Bottom of the lowest band, from local energies, in a rectangular lattice with plane group pm

A particle in the infinite continuum has H = −∇² + V, where

V = 0.1 C₁ + 0.1 C₂ + 0.1 C₃
C₁ = cos y
C₂ = sin y
C₃ = cos x cos y

The coordinates are the phases bᵢ·r of the cell's reciprocal basis, so ∇² = ∂x² + 0.5∂y², with energies in units of ħ²b₁²/2m. Reciprocal vectors G = (h, j) have integer entries, and |G|² = h² + 0.5j². Bound the least energy E₀, which is measured from V's mean.

Bounds are rounded outwards (lower ones down, upper ones up). Percentages come from the printed numbers.

Term by term V ≥ −(0.1×1 + 0.1×1 + 0.1×1) = −0.3, and subdividing the cell proves V ≥ v = −0.224. To improve on E₀ ≥ −0.224, write H = (∇ + ∇S)†·(∇ + ∇S) + ε, with S real and periodic. Here ε = V + ∇²S − |∇S|² is the local energy of exp(−S). The first term is nonnegative and annihilates exp(−S), so min ε ≤ E₀ ≤ max ε (Barta).

Build S from C₁, C₂ and C₃. Each symmetrized wave C below has −∇²C = tC, so its coefficient in ∇Cᵢ·∇Cⱼ is that in CᵢCⱼ times (tᵢ + tⱼ − t)/2.

wave | t | size at most
C₁ | 0.5 | 1
C₂ | 0.5 | 1
C₃ | 1.5 | 1
C₄ = cos x | 1 | 1
C₅ = cos 2y | 2 | 1
C₆ = sin 2y | 2 | 1
C₇ = cos x cos 2y | 3 | 1
C₈ = cos x sin 2y | 3 | 1
C₉ = cos 2x | 4 | 1
C₁₀ = cos 2x cos 2y | 6 | 1

C₁² = 1/2 + (1/2) C₅, so |∇C₁|² = 1/4 − (1/4) C₅
C₁C₂ = (1/2) C₆, so ∇C₁·∇C₂ = −(1/4) C₆
C₁C₃ = (1/2) C₄ + (1/2) C₇, so ∇C₁·∇C₃ = (1/4) C₄ − (1/4) C₇
C₂² = 1/2 − (1/2) C₅, so |∇C₂|² = 1/4 + (1/4) C₅
C₂C₃ = (1/2) C₈, so ∇C₂·∇C₃ = −(1/4) C₈
C₃² = 1/4 + (1/4) C₅ + (1/4) C₉ + (1/4) C₁₀, so |∇C₃|² = 3/8 + (1/8) C₅ − (1/8) C₉ − (3/8) C₁₀

For S = s₁C₁ + s₂C₂ + s₃C₃, ε has mean −0.25 s₁² − 0.25 s₂² − 0.375 s₃², and its terms include C₁ times 0.1 − 0.5 s₁, C₂ times 0.1 − 0.5 s₂ and C₃ times 0.1 − 1.5 s₃.

The coefficients 0.2, 0.2 and 1/15 would make ∇²S cancel V. Tuned for a term-by-term estimate, S = 0.2 C₁ + 0.2 C₂ + 0.067 C₃ gives
ε = −0.021683375 − 0.0005 C₃ − 0.0067 C₄ − 0.000561125 C₅ + 0.02 C₆ + 0.0067 C₇ + 0.0067 C₈ + 0.000561125 C₉ + 0.001683375 C₁₀.
The waves add up to at most 0.04341 in size, so E₀ ≥ −0.0651.

Tuned for the true minimum, S = 0.16 C₁ + 0.17 C₂ + 0.067 C₃ gives
ε = −0.015308375 + 0.02 C₁ + 0.015 C₂ − 0.0005 C₃ − 0.00536 C₄ − 0.001386125 C₅ + 0.0136 C₆ + 0.00536 C₇ + 0.005695 C₈ + 0.000561125 C₉ + 0.001683375 C₁₀.
At (0, 3π/2), ε ≈ −0.0408, and subdivision proves −0.0443 ≤ ε ≤ 0.025 everywhere.

Since min ε is concave in S, it can be maximized numerically, and then proved by subdivision. The listed waves join S in order of their terms' sizes in the last ε above. The shortfall is measured from the upper end of −0.021040 ≤ E₀ ≤ −0.021039, which Ritz's method and a Schur complement give in 481 fully symmetric functions (the ground state is positive, so it has that symmetry).

waves in S | rounded coefficients of C₁, C₂, C₃ | E₀ ≥ | relative shortfall | time
C₁, C₂ and C₃ | 0.15, 0.17, 0.068 | −0.0433 | 106% | 18 ms
+ C₆, C₈ | 0.18, 0.19, 0.070 | −0.0325 | 54% | 41 ms
+ C₄, C₇, C₁₀ | 0.19, 0.19, 0.065 | −0.0238 | 13% | 52 ms
+ C₅, C₉ | 0.19, 0.19, 0.066 | −0.0236 | 12% | 57 ms
+ 10 more from the previous row's ε | 0.20, 0.19, 0.066 | −0.02133 | 1.4% | 0.1 s
+ 20 more from the previous row's ε | 0.20, 0.20, 0.066 | −0.02120 | 0.77% | 0.3 s

Add one wave to C₁, C₂ and C₃ and optimize again, for six of the seven others. C₄ with a rounded coefficient of −0.010 gives E₀ ≥ −0.0363 (removing 31% of the shortfall), C₆ with 0.0093 gives −0.0335 (44%), C₇ with 0.0022 gives −0.0425 (3.6%), C₈ with 0.0042 gives −0.0377 (25%) and C₁₀ with 0.00049 gives −0.0426 (3.1%). C₅ removes little or nothing.

Second-order perturbation theory gives −0.1²×(1/2)/0.5 − 0.1²×(1/2)/0.5 − 0.1²×(1/4)/1.5 ≈ −0.02167, which is provably too low, by about 3.0% of |E₀|.